Delsarte–Yudin and Cohn–Woo three-point bounds for 27 particles on the sphere S⁶ with the Yukawa repulsion exp(−1.2r)/r

N = 27 classical particles lie on the unit sphere in ℝ⁷, and r is the chord between two. The energy E sums exp(−1.2r)/r over all 351 pairs, and E₀ is its minimum.

Bounds are rounded outwards (lower ones down, upper ones up). The percentages that pairs and triples leave or close come from the printed bounds.

Write exp(−1.2r)/r as f(t), with t = x·y = 1 − r²/2. The zonal polynomials of S⁶ are P₁ = t, P₂ = (7t² − 1)/6, P₃ = (3t³ − t)/2, P₄ = (33t⁴ − 18t² + 1)/16, … By the addition theorem, each structure factor S_k = 1 + (2/27) Σ_pairs P_k(t) is a sum of squares. For h = Σ c_k P_k,
E = 364.5 c₀ − 13.5 h(1) + Σ_pairs (f − h) + 13.5 Σ_(k≥1) c_k S_k,
so E₀ ≥ 364.5 c₀ − 13.5 h(1) if h ≤ f and c₁, c₂, … ≥ 0.

Where should h touch f? The uniform moments are ⟨t^j⟩ = 0, 1/7, 0, 1/21, … If S₁ to S_m vanished, a particle's 26 partners would have Σ t^j = 27⟨t^j⟩ − 1 = −1, 20/7, −1, 2/7, … up to j = m. Rule m, the Gauss or Radau quadrature for these sums, puts w partners at each root t of a polynomial. As f's derivatives are nonnegative, its Hermite interpolant there is an h ≤ f. Each has c_k ≥ 0, and proves E₀ ≥ 13.5 Σ w f. The last column is the rule's own 1 + Σ w P_(m+1)(t), which no real configuration can make negative. All entries are calculated from the unrounded t and w.
m | polynomial | t (w) | f(t) | lower bound | S_(m+1)
1 | 26t + 1 | −1/26 (26) | 0.1231 | 43.20 | −3.3
2 | (t + 1)(175t − 13) | −1 (2.73), 0.074 (23.27) | 0.04536, 0.1436 | 46.78 | −2.6
3 | 133t² + 42t − 13 | −0.508 (8.57), 0.192 (17.43) | 0.07164, 0.1712 | 48.577 | 0.64
At m = 4 the rule needs w = −1.3 at t = −1. Rule 3 has S₅ = 2.1, S₆ = 1.1, S₇ = 0.30, S₈ = 1.0, S₉ = 1.3, and nothing negative up to k = 16, so by duality those degrees add nothing.

For an explicit h of degree 3, round the nodes to −0.5, −0.5, 0.2, 0.2 (doubled where h is tangent). Calculated unrounded and shown to 5 decimals, f's divided differences are
order 0: 0.07224, 0.07224, 0.17327, 0.17327
order 1: 0.07413, 0.14433, 0.27267
order 2: 0.10029, 0.18335
order 3: 0.11865
h = 0.07224 + 0.07413(t + 0.5) + 0.10029(t + 0.5)² + 0.11865(t + 0.5)²(t − 0.2)
= 0.12844 + 0.18035t + 0.19521t² + 0.11865t³
= 0.15633 + 0.2199 P₁ + 0.16733 P₂ + 0.0791 P₃.
Here f − h = (t + 0.5)²(t − 0.2)² f⁽⁴⁾(ξ)/24 ≥ 0, h(1) = 0.62266 and E₀ ≥ 48.57.

Could real particles follow rule 3? Call its shells A, B. The polynomials ℓ_a = Σ ℓ_ak P_k that are 1 on shell a and 0 on the others are 0.2746 − 1.4276 P₁, 0.7254 + 1.4276 P₁. Sums of their products would be uniform averages, so a pair in shell c, at t, would carry 27 Σ ℓ_ak ℓ_bk P_k(t)/n_k − ℓ_a(1)δ_bc − ℓ_b(1)δ_ac triangles with the other sides a and b, where n_k = 1, 7 counts harmonics. The table uses the unrounded t and ℓ.
ab on c | Gram determinant | count
AA on A | −0.037 | 0.348
AB on A | 0.546 | 7.22
BB on A | 0.63 | 10.213
AA on B | 0.546 | 3.548
AB on B | 0.63 | 5.019
BB on B | 0.903 | 11.414
The count is positive, although a negative determinant forbids the triangle, for AA on A. About one particle, each of its B partners would see others at azimuthal cosines −0.566 (×5.019), 0.161 (×11.414), so (from the unrounded values) their structure factors on S⁵ would start 0, 0, 0.22, 0.99, 2.04, 0.83.

For three distinct particles x, y, z let u = x·y, v = x·z, p = y·z − uv and q = (1 − u²)(1 − v²). The zonal polynomials of the azimuths about x become Q₀ = 1, Q₁ = p, Q₂ = (6p² − q)/5, Q₃ = (8p³ − 3pq)/5, Q₄ = (80p⁴ − 48p²q + 3q²)/35, Q₅ = (24p⁵ − 20p³q + 3pq²)/7, … Averaged over triples, M_k[i, j] = 25⟨u^i v^j Q_k⟩ + ⟨u^(i+j) (1 − u²)^k⟩ is positive semidefinite, by the same addition theorem, and the Gram determinant requires q ≥ p². A semidefinite program adds this up to total degree D, and interval arithmetic verifies its bound.
D | moments | nearest shells t (w) with w > 0.06, uncertified | lower bound | seconds
6 | 22 | −0.51 (8.6), 0.19 (17.4) | no gain | 0.1
8 | 40 | −0.51 (8.6), 0.19 (17.4) | no gain | 0.4
10 | 66 | −0.66 (0.1), −0.51 (8.4), −0.02 (0.1), 0.19 (17.3) | 48.582 | 1.1
12 | 101 | −0.67 (0.1), −0.51 (8.4), −0.25 (0.1), 0.12 (0.2), 0.19 (17.1) | no gain | 4.2
14 | 146 | −0.52 (6.1), −0.48 (2.4), −0.15 (0.1), 0.19 (17.4) | 48.583 | 12
16 | 203 | −0.6 (0.4), −0.5 (8.1), −0.32 (0.1), 0.15 (0.5), 0.19 (16.9) | no gain | 25

The best of 1000 numerical descents has, numerically, 5 kinds of site (8 + 8 + 8 + 2 + 1), with t from −0.643 to 0.314. Its verified energy gives 48.583 ≤ E₀ ≤ 48.734. Random positions average 59.49, so the correlation energy (the amount that the upper bound saves) is 10.76. Pairs alone leave 1.5% of the correlation energy. Triples close 0% of that at D = 6, 0% at D = 8, 3.2% at D = 10, 3.2% at D = 12, 3.8% at D = 14 and 3.8% at D = 16, leaving 1.4%.

At D = 10 the gain over pairs (uncertified) falls to under 1% without q ≥ p², 88% without M₀, 26% without M₁ and under 1% without M₂. It stays above 95% without any one of M₃, M₄ and M₅. At D = 16, S₁ to S₅ are 0, 0, 0.00092, 0.65, 2.1 in the relaxed optimum (where 0 means under 10⁻⁴) and 1.0×10⁻⁶, 0.0013, 0.033, 0.77, 1.9 in the trial. On the trial, the certificate's slack comes from penalized triangles (58%), M₂ (23%), M₃ (8%), M₀ (6%) and smaller terms (5%). No pair's slack can exceed the gap, so interval bounds on it show that a ground state has every r ≥ 0.29.